Li₃H⁹⁺ as a tall trigonal pyramid: a lower bound from the local energy of a combination of Slater functions

An electron moves around these fixed nuclei, with positions (x, y, z) in bohr:
  1: charge 1 at (0, 0, 0.494)
  2: charge 3 at (0.231, 0, −0.006)
  3: charge 3 at (−0.115, 0.2, −0.006)
  4: charge 3 at (−0.115, −0.2, −0.006)
E is the ground-state energy. In atomic units, without the constant repulsion between the nuclei, H = −∇²/2 + V, where V is the sum over the nuclei of −(charge)/(distance from the nucleus). Write Δ for ∇².
A variational calculation with many Gaussians gives E ≈ −22.712 (computed). The task is to prove a lower bound without a basis set.

Terms that are alike share a coefficient, and are written as sums:
  Σ is over all the nuclei
  Σ_B is over nuclei 2, 3 and 4
  Σ_K is over the pairs (2, 3), (2, 4) and (3, 4), 0.40 apart
  Σ_L is over the pairs (1, 2), (1, 3) and (1, 4), 0.55 apart
  Σ_T is over the triple (2, 3, 4)
  Σ_U is over the triples (1, 2, 3), (1, 2, 4) and (1, 3, 4)
Inside a sum, a, b and d are the electron's distances from the first, second and third nucleus. So |∇a| = 1 and Δa = 2/a, and c = ∇a·∇b is the cosine of the angle between the directions to the two nuclei. Also r² = x² + y² + z².

For a positive function P, which may have cusps but no kink across a surface, the local energy of φ = P is
  W = Hφ/φ = V − ΔP/(2P).
For any state ψ, integration by parts gives ⟨ψ|H − W|ψ⟩ = ∫|∇ψ − ψ∇φ/φ|²/2 ≥ 0, so E ≥ inf W (Barta's inequality). If P is a linear combination of fixed functions, W ≥ a given bound is one linear constraint on the coefficients for each point, so the best bound comes from linear programs, and needs no integrals. Only a few constraints are active. Adding a multiple of f to P changes W at the rate ((V − W)f − Δf/2)/P. The sum of these rates, weighted by the active constraints' Lagrange multipliers, is the rate at which the best bound starts to change, so it gives the coefficient's sign. The exception is an f that outgrows P far away, as a negative coefficient would then make P negative. Limits are for ε → 0⁺. Where W diverges, the constraint is that its leading coefficient is not negative, and the rates are those of that coefficient. The rates use the printed coefficients. Multipliers and optimized values are only computed. The multipliers add up to 1, apart from those where W diverges, and negligible ones are left out. “Proved” means that P > 0 and W ≥ the bound were verified for all configurations by interval arithmetic on boxes, with 1/r as a coordinate far away, and with each pole bounded through its coefficient. Proved bounds are rounded down, and the gaps and their percentages come from the bounds and E as printed.

Far away, W tends to −k²/2 if P falls off as exp(−kr), so the bound can only approach E if k ≤ √(−2E) ≈ 6.74. Start with equal orbitals on all the nuclei, P = Σ(exp(−5.8a)). At a nucleus, W has a pole with coefficient 5.8/P minus the charge. For one nucleus of each kind:
  nucleus 1: P ≈ 1.123, coefficient 4.165
  nucleus 2: P ≈ 1.238, coefficient 1.685
No pole is negative, and E ≥ −33.7 is proved, which leaves a gap of 11 to the computed E. W is lowest at (0, 0, 0.02), 0.23 from nuclei 2, 3 and 4, which is constraint (1).

Each new term comes from a scan of simple ones, with exponents and constants sized from the variational calculation. Every candidate in turn is added, with all the coefficients roughly optimized, and is set aside if that fails or makes them very large. One of the rest is picked by how close its bound comes to the computed E, with a penalty for a long formula. The other candidates shown are sampled afterwards, favouring those that gain, but leaving out any that beat it or nearly tie. Pairs of the candidates shown are tried too, though some may be skipped. A pair is kept only if it looks clearly better than those tried that include the term picked and have no tiny coefficient. The search also tries dropping a term that it added earlier. These tries are reported only when they are adopted.

Round 1. About 70 candidates are tried for a term βf, including these:
  f = Σ_K(ab exp(−5a − 5b)), Δf = Σ_K((2a/b + 2b/a − 10a(2 + c) − 10b(2 + c) + 2c + 50ab(1 + c)) exp(−5a − 5b)).
  f = Σ_K(exp(−2.9a − 2.9b)), Δf = Σ_K((−5.8/a − 5.8/b + 16.82(1 + c)) exp(−2.9a − 2.9b)).
  f = Σ_L((a² − b²) exp(−10a)), Δf = Σ_L((−60a + 20b²/a + 100a² − 100b² + 40bc) exp(−10a)).
  f = Σ_K(ab exp(−10a − 10b)), Δf = Σ_K((2a/b + 2b/a − 20a(2 + c) − 20b(2 + c) + 2c + 200ab(1 + c)) exp(−10a − 10b)).
  f = Σ_T(exp(−2a − 2b − 2d)).
  f = Σ_L((a + b) exp(−2.9a − 2.9b)), Δf = Σ_L((2/a − 5.8(a + b)/a + 2/b − 5.8(a + b)/b − 11.6(1 + c) + 16.82(1 + c)(a + b)) exp(−2.9a − 2.9b)). It outgrows P far away, so β ≥ 0.
With all the coefficients optimized again:
  f | rate at (1) | best β | bound
  Σ_K(ab exp(−5a − 5b)) | 0.32 | 15 | −30.0
  Σ_K(exp(−2.9a − 2.9b)) | 12 | 5.7 | −25.2
  Σ_L((a² − b²) exp(−10a)) | 0.12 | no gain (meaning under about 1% of what is left to gain)
  Σ_K(ab exp(−10a − 10b)) | 0.080 | 140 | −30.5
  Σ_T(exp(−2a − 2b − 2d)) | 5.4 | 9.7 | −24.7
  Σ_L((a + b) exp(−2.9a − 2.9b)) | 0.70 | 3.2 | −32.7
Keep Σ_T(exp(−2a − 2b − 2d)), so that P = Σ(exp(−5.8a)) + β Σ_T(exp(−2a − 2b − 2d)).
With β = 9.7, E ≥ −24.68 is proved, which leaves a gap of 2.0.
At the optimum, the active constraints are:
  (1) (−0.11, 0.2, 0.22), 0.23 from nucleus 3: multiplier 0.87
  (2) (0.28, 0, 0.08), 0.099 from nucleus 2: multiplier 0.13

Round 2. About 70 candidates are tried for a term γf, including these:
  f = exp(−10√(0.3 + r²)), Δf = (100r²/(0.3 + r²) + 10r²/((0.3 + r²)√(0.3 + r²)) − 30/√(0.3 + r²)) exp(−10√(0.3 + r²)).
  f = Σ_B(a² exp(−5.8a)), Δf = Σ_B((6 − 34.8a + 33.64a²) exp(−5.8a)). It outgrows P far away, so γ ≥ 0.
  f = Σ_L(exp(−1.16a − 4.64b)), Δf = Σ_L((−2.32/a − 9.28/b + 1.3456(17 + 8c)) exp(−1.16a − 4.64b)).
  f = Σ_L(exp(−2.9a − 2.9b)/(a + b)), Δf = Σ_L((−5.8/(a(a + b)) − 5.8/(b(a + b)) + 16.82(1 + c)/(a + b) − 2/(a(a + b)²) − 2/(b(a + b)²) + 11.6(1 + c)/(a + b)² + 4(1 + c)/(a + b)³) exp(−2.9a − 2.9b)).
  f = Σ_L(exp(−2.9a − 5.8b)), Δf = Σ_L((−5.8/a − 11.6/b + 8.41(5 + 4c)) exp(−2.9a − 5.8b)).
With all the coefficients optimized again:
  f | rates at (1), (2) | weighted sum | best γ | bound
  exp(−10√(0.3 + r²)) | 0.0054, −0.0093 | 0.0035 | 110 | −24.26
  Σ_B(a² exp(−5.8a)) | 0.018, −0.65 | −0.069 | no gain
  Σ_L(exp(−1.16a − 4.64b)) | 1.5, 1.8 | 1.5 | 1.0 | −23.73
  Σ_L(exp(−2.9a − 2.9b)/(a + b)) | 4.2, 1.3 | 3.8 | 0.20 | −24.27
  Σ_L(exp(−2.9a − 5.8b)) | 1.1, 1.4 | 1.1 | 0.79 | −24.12
Keep Σ_L(exp(−1.16a − 4.64b)), so that P = Σ(exp(−5.8a)) + β Σ_T(exp(−2a − 2b − 2d)) + γ Σ_L(exp(−1.16a − 4.64b)).
With γ = 1 and β = 9.8, E ≥ −23.74 is proved, which leaves a gap of 1.0.
At the optimum, the active constraints are:
  (1) (0.15, 0.25, 0.06), 0.27 from nucleus 2: multiplier 0.65
  (2) (0.27, 0.09, −0.08), 0.12 from nucleus 2: multiplier 0.35

Round 3. So far k = 5.8. Try other values in P = Σ(exp(−ka)) + β Σ_T(exp(−ka/3 − kb/3 − kd/3)) + γ Σ_L(exp(−0.2ka − 0.8kb)), with k/3 rounded up to two digits, optimizing the coefficients for each:
  k = 4.8: −28.14
  k = 5.3: −25.17
  k = 5.8: −23.73
  k = 6.3: −24.28
  k = 6.7: −26.06
So k stays at 5.8.

Round 4. About 70 candidates are tried for a term δf, including these:
  f = Σ_L(b² exp(−5.8a)), Δf = Σ_L((6 − 11.6b²/a + 33.64b² − 23.2bc) exp(−5.8a)). It outgrows P far away, so δ ≥ 0.
  f = Σ_L(ab exp(−10a − 10b)), Δf = Σ_L((2a/b + 2b/a − 20a(2 + c) − 20b(2 + c) + 2c + 200ab(1 + c)) exp(−10a − 10b)).
  f = Σ_K(exp(−4.64a − 1.16b) + exp(−1.16a − 4.64b)), Δf = Σ_K((−9.28/a − 2.32/b + 1.3456(17 + 8c)) exp(−4.64a − 1.16b) + (−2.32/a − 9.28/b + 1.3456(17 + 8c)) exp(−1.16a − 4.64b)).
  f = Σ_L(a exp(−5.8b)), Δf = Σ_L((2/a − 11.6a/b + 33.64a − 11.6c) exp(−5.8b)). It outgrows P far away, so δ ≥ 0.
  f = Σ_L(exp(−5.8b)/(0.3 + a)), Δf = Σ_L((−11.6/(b(0.3 + a)) + 33.64/(0.3 + a) − 2/(a(0.3 + a)²) + 11.6c/(0.3 + a)² + 2/(0.3 + a)³) exp(−5.8b)).
With all the coefficients optimized again:
  f | rates at (1), (2) | weighted sum | best δ | bound
  Σ_L(b² exp(−5.8a)) | −0.25, −0.13 | −0.21 | no gain
  Σ_L(ab exp(−10a − 10b)) | −0.0012, −0.00043 | −0.00093 | −28 | −23.71
  Σ_K(exp(−4.64a − 1.16b) + exp(−1.16a − 4.64b)) | 0.13, 1.0 | 0.43 | 9.6 | −23.44
  Σ_L(a exp(−5.8b)) | −0.48, 1.9 | 0.35 | 2.5 | −23.63
  Σ_L(exp(−5.8b)/(0.3 + a)) | −0.82, 0.77 | −0.26 | −0.19 | −23.70
Keep Σ_K(exp(−4.64a − 1.16b) + exp(−1.16a − 4.64b)), so that P = Σ(exp(−5.8a)) + β Σ_T(exp(−2a − 2b − 2d)) + γ Σ_L(exp(−1.16a − 4.64b)) + δ Σ_K(exp(−4.64a − 1.16b) + exp(−1.16a − 4.64b)).
With δ = 10, γ = 13 and β = 47, E ≥ −23.46 is proved, which leaves a gap of 0.75.
At the optimum, the active constraints are:
  (1) (0.24, 0, −0.16), 0.15 from nucleus 2: multiplier 0.99
  (2) (0, 0, 0.36), 0.13 from nucleus 1: multiplier 0.01

Round 5. About 70 candidates are tried for a term ηf, including these:
  f = Σ_L(b exp(−5.8a)), Δf = Σ_L((2/b − 11.6b/a + 33.64b − 11.6c) exp(−5.8a)). It outgrows P far away, so η ≥ 0.
  f = Σ_T((a + b + d) exp(−2a − 2b − 2d)).
  f = Σ_L(exp(−5a − 5b)), Δf = Σ_L((−10/a − 10/b + 50 + 50c) exp(−5a − 5b)).
  f = exp(−10√(0.3 + r²)).
The rates are left out, because not all their weighted sums are reliable.
With all the coefficients optimized again:
  f | best η | bound
  Σ_L(b exp(−5.8a)) | no gain
  Σ_T((a + b + d) exp(−2a − 2b − 2d)) | no gain
  Σ_L(exp(−5a − 5b)) | 6.7 | −23.33
  exp(−10√(0.3 + r²)) | 320 | −23.15
Keep exp(−10√(0.3 + r²)), so that P = Σ(exp(−5.8a)) + β Σ_T(exp(−2a − 2b − 2d)) + γ Σ_L(exp(−1.16a − 4.64b)) + δ Σ_K(exp(−4.64a − 1.16b) + exp(−1.16a − 4.64b)) + η exp(−10√(0.3 + r²)).
With η = 300, δ = 2.4, γ = 2.1 and β = 7, E ≥ −23.16 is proved, which leaves a gap of 0.45.
At the optimum, the active constraints are:
  (1) (0.18, 0, −0.1), 0.11 from nucleus 2: multiplier 0.62
  (2) (0, 0, 0.27), 0.22 from nucleus 1: multiplier 0.38

Round 6. About 70 candidates are tried for a term ζf, including these:
  f = Σ_K(ab exp(−2.9a − 2.9b)), Δf = Σ_K((2a/b + 2b/a − 5.8a(2 + c) − 5.8b(2 + c) + 2c + 16.82ab(1 + c)) exp(−2.9a − 2.9b)). It outgrows P far away, so ζ ≥ 0.
  f = Σ_K((a − b)² exp(−2.9a − 2.9b)), Δf = Σ_K((4(a − b)/a − 5.8(a − b)²/a − 4(a − b)/b − 5.8(a − b)²/b + 4(1 − c) + 16.82(1 + c)(a − b)²) exp(−2.9a − 2.9b)).
  f = Σ_U(exp(−2a − 2b − 2d)).
  f = r² exp(−5.8√(0.1 + r²)), Δf = (6 + 33.64r⁴/(0.1 + r²) + 5.8r⁴/((0.1 + r²)√(0.1 + r²)) − 40.6r²/√(0.1 + r²)) exp(−5.8√(0.1 + r²)). It outgrows P far away, so ζ ≥ 0.
  f = Σ_L(exp(−5.8b)/(0.3 + a)).
With all the coefficients optimized again:
  f | rates at (1), (2) | weighted sum | best ζ | bound
  Σ_K(ab exp(−2.9a − 2.9b)) | −0.19, 0.021 | −0.11 | no gain
  Σ_K((a − b)² exp(−2.9a − 2.9b)) | 0.086, −0.095 | 0.017 | 2.2 | −23.12
  Σ_U(exp(−2a − 2b − 2d)) | −0.36, 1.2 | 0.23 | 4.8 | −22.94
  r² exp(−5.8√(0.1 + r²)) | −0.031, −0.012 | −0.024 | no gain
  Σ_L(exp(−5.8b)/(0.3 + a)) | −0.064, 0.94 | 0.32 | 0.17 | −23.12
Keep Σ_U(exp(−2a − 2b − 2d)), so that P = Σ(exp(−5.8a)) + β Σ_T(exp(−2a − 2b − 2d)) + γ Σ_L(exp(−1.16a − 4.64b)) + δ Σ_K(exp(−4.64a − 1.16b) + exp(−1.16a − 4.64b)) + η exp(−10√(0.3 + r²)) + ζ Σ_U(exp(−2a − 2b − 2d)).
With ζ = 5, η = 900, δ = 13.6, γ = 2 and β = 9.8, E ≥ −22.95 is proved, which leaves a gap of 0.24.

In all, P = Σ(exp(−5.8a)) + 9.8 Σ_T(exp(−2a − 2b − 2d)) + 2 Σ_L(exp(−1.16a − 4.64b)) + 13.6 Σ_K(exp(−4.64a − 1.16b) + exp(−1.16a − 4.64b)) + 900 exp(−10√(0.3 + r²)) + 5 Σ_U(exp(−2a − 2b − 2d))
gives E ≥ −22.95. The gap is 1.0% of the binding energy, −E.